Bounds on ground-state correlations in the Hubbard model on the chain of face-sharing octahedra at n = 1

Spin-½ electrons move on an infinite one-dimensional lattice with sites A, B and C in each cell. Each cell's bonds, with the far end's cell offset in brackets, are of two types:
  α (in triangles): A–B, A–C, B–C
  β (between triangles): A–B(1), A–C(1), B–A(1), B–C(1), C–A(1), C–B(1)
Each site has six bonds.

  H = −Σ_bonds t T_ij + Σ_sites U d_i,

with T_ij = Σ_σ (c†_iσ c_jσ + h.c.), n_i = n_i↑ + n_i↓ and d_i = n_i↑ n_i↓. Here t = 1 and U = 16. There is n = 1 electron per site, and e is the ground-state energy per site. What can be proved about ⟨d(A0)⟩ and ⟨S(A0)·S(B0)⟩, with S_i the spin at i, and about other local means, in any ground state averaged over the translations and point symmetries of H? Sites are named by position, so B1 is site B of cell 1.

Bounds and proved ranges are rounded outwards (lower ends down, upper ends up), and a tiny safety margin can shift even round values. Percentages and ratios come from the printed numbers.

Averaging also over spin rotations changes none of the means bounded here. The state's expectation values (moments) have the given density, and obey four more kinds of constraint. Minimizing and maximizing a mean over all symmetric moments that do so is a semidefinite program, whose dual certifies the range.

Positivity: ⟨O†O⟩ ≥ 0 for every O on one bond, and for all linear combinations of the following. Operators are taken from windows: those of radius 0 and 1, counted in bonds, around the sites A0 B0 C0 A1 B1 hold 5 and 12 sites. The largest supplies c_i; b_i. That of radius 0 supplies S_i; {n_i, n_i²}; c_i c_i; c†_i c_j; c_i c_j; ñ_i c_j; S_i c_j; c†_i c_j c_j; S_i S_j; c†_i c_j c_k; S_i c_l. Here a pair i, j is a bond; a triple i, j, k is any three connected sites; l is two bonds from i; ñ_i = n_i − 1; b_iσ = (2n_i,−σ − 1)c_iσ. Adjoints and all spin components are included. Positivity is also imposed for all O on the sites A0 B0 C0, A0 B0 C1, A0 B0 A1, A0 B1 A2 and A0 B1 C2. These involve 615 moments and give e ≥ −0.454.

Energy: a ground state lies below every trial state. Uncorrelated sites, filled at random so as to minimize just the on-site terms, have energy 0. A Hartree–Fock state (local spins up to 0.48, hardly any net spin) gives e ≤ −0.271. Matrix-product states of bond dimension 16, 40 and 100 give e ≤ −0.280, −0.299 and −0.307. So the moments' energy is held below −0.307.

Stationarity: ⟨[H, O]⟩ = 0 for every number-conserving O. A search among O of low degree gave 13 independent equations with no new moments, raising the bound to −0.448. Examples follow. We write P_ij = c†_i↑ c†_i↓ c_j↓ c_j↑ + h.c., X_ij = Σ_σ (c†_iσ c_jσ + h.c.) n_i,−σ, Y_ij = Σ_σ (c†_iσ c_jσ + h.c.)(n_i,−σ − n_j,−σ)², S_ij = ½ c†_i σ c_j + h.c. (σ being the Pauli matrices) and R_kij = c†_k↑ c†_k↓ (c_i↓ c_j↑ + c_j↓ c_i↑) + h.c.
O = Σ_σ n_i,−σ c†_iσ c_jσ − h.c., with i = B2, j = A1, gives after merging equivalent terms
  4⟨d(A1)⟩ + ⟨X(A1,C1)⟩ + ⟨X(A1,A2)⟩ − ⟨n(A1) n(B2)⟩ + 4⟨S(A1)·S(B2)⟩ + 2⟨P(A1,B2)⟩ + ⟨X(A1,B2)⟩ + 8⟨Y(A1,B2)⟩ + ⟨X(B0,B2)⟩ + ⟨X(C0,B2)⟩ − 0.5⟨n(A1) T(C1,B2)⟩ − 0.5⟨n(B2) T(A1,C1)⟩ + 2⟨S(A1)·S(C1,B2)⟩ + 2⟨S(B2)·S(A1,C1)⟩ + ⟨R(A1,C1,B2)⟩ + ⟨R(B2,A1,C1)⟩ − 0.5⟨n(B2) T(A1,A2)⟩ + 2⟨S(B2)·S(A1,A2)⟩ + ⟨R(B2,A1,A2)⟩ − 0.5⟨n(B2) T(A1,A3)⟩ + 2⟨S(B2)·S(A1,A3)⟩ + ⟨R(B2,A1,A3)⟩ − 0.5⟨n(B2) T(A1,C3)⟩ + 2⟨S(B2)·S(A1,C3)⟩ + ⟨R(B2,A1,C3)⟩ = 0.
Without stationarity, the moments found at the lowest and highest ⟨d(A0)⟩ make it −1.11 and 1.70.
O = Σ_σ n_i,−σ c†_iσ c_jσ − h.c., with i = B0, j = A0, gives after merging equivalent terms
  4⟨d(A0)⟩ − ⟨n(A0) n(B0)⟩ + 4⟨S(A0)·S(B0)⟩ + 2⟨P(A0,B0)⟩ + ⟨X(A0,B0)⟩ + 8⟨Y(A0,B0)⟩ + 2⟨X(A0,A1)⟩ + 2⟨X(A0,C1)⟩ − 0.5⟨n(A0) T(B0,C0)⟩ + 2⟨S(A0)·S(B0,C0)⟩ + ⟨R(A0,B0,C0)⟩ − ⟨n(B0) T(A0,A1)⟩ + 4⟨S(B0)·S(A0,A1)⟩ + 2⟨R(B0,A0,A1)⟩ − ⟨n(A0) T(B0,C1)⟩ + 4⟨S(A0)·S(B0,C1)⟩ + 2⟨R(A0,B0,C1)⟩ = 0.
Without stationarity, the moments found at the lowest and highest ⟨d(A0)⟩ make it −0.80 and 0.81.

Stability: the state is a ground state of H − μN for some chemical potential μ, so ⟨O†[H − μN, O]⟩ ≥ 0. This is imposed for linear combinations of one-site operators from the window of radius 0. Since μ is unknown, they have to conserve N. For Hermitian O it is the sum rule ⟨[O, [H, O]]⟩ ≥ 0:
  O = d(A0) gives 2⟨X(A0,B0)⟩ + 4⟨X(A0,B1)⟩ ≥ 0;
  O = n(A0) gives 2⟨T(A0,B0)⟩ + 4⟨T(A0,B1)⟩ ≥ 0.

The table has the proved ranges as constraints are added, and then as some are weakened again.
constraints | ⟨d(A0)⟩ | ⟨S(A0)·S(B0)⟩ | seconds
single bonds and energy | 0.0003 to 0.3341 | −0.750 to 0.250 | <0.1
positivity and energy | 0.0052 to 0.0648 | −0.250 to 0.241 | 13
+ stationarity | 0.0098 to 0.0500 | −0.247 to 0.237 | 13
+ stability | 0.0098 to 0.0500 | −0.247 to 0.237 | 13
all four, with the mean-field ceiling −0.271 | 0.0081 to 0.0550 | −0.247 to 0.240 | 13
no energy ceiling | 0.0000 to 0.5001 | −0.250 to 0.250 | 9
no energy ceiling and no stability | 0.0000 to 0.5001 | −0.250 to 0.250 | 7
For ⟨d(A0)⟩, stationarity narrows the range by 33%. With no ceiling it is 12 times as wide. For ⟨S(A0)·S(B0)⟩, stationarity narrows the range by 1.4%. The ceiling adds little.

With all constraints, the proved ranges are these, beside uncertified values.
mean | bonds apart | proved range | best trial state | mean field
⟨d(A0)⟩ | 0 | 0.0098 to 0.0500 | 0.0170 | 0.0158
⟨T(A0,B0)⟩ | 1 | −0.029 to 0.341 | 0.196 | 0.172
⟨T(A0,B1)⟩ | 1 | 0.124 to 0.460 | 0.192 | 0.176
⟨T(A0,A1)⟩ | 2 | −0.238 to 0.111 | −0.003 | 0.000
⟨S(A0)·S(B0)⟩ | 1 | −0.247 to 0.237 | −0.189 | −0.120
⟨S(A0)·S(B1)⟩ | 1 | −0.447 to 0.062 | −0.174 | −0.120
⟨S(A0)·S(A1)⟩ | 2 | −0.648 to 0.241 | 0.180 | 0.234
⟨n(A0) n(B1)⟩ | 1 | 0.963 to 1.013 | 0.995 | 0.995
⟨n(A0) n(B0)⟩ | 1 | 0.974 to 1.024 | 0.994 | 0.995
⟨n(A0) n(A1)⟩ | 2 | 0.951 to 1.044 | 1.000 | 1.000
⟨P(A0,B0)⟩ | 1 | −0.014 to 0.025 | 0.005 | 0.005
⟨P(A0,B1)⟩ | 1 | −0.008 to 0.029 | 0.005 | 0.005

The sign of the spin correlation is left open for ⟨S(A0)·S(B0)⟩, ⟨S(A0)·S(B1)⟩ and ⟨S(A0)·S(A1)⟩. The ranges exclude none of the mean-field values. The energy itself is known to 46% of the 0.307 gained over the uncorrelated sites: −0.448 ≤ e ≤ −0.307.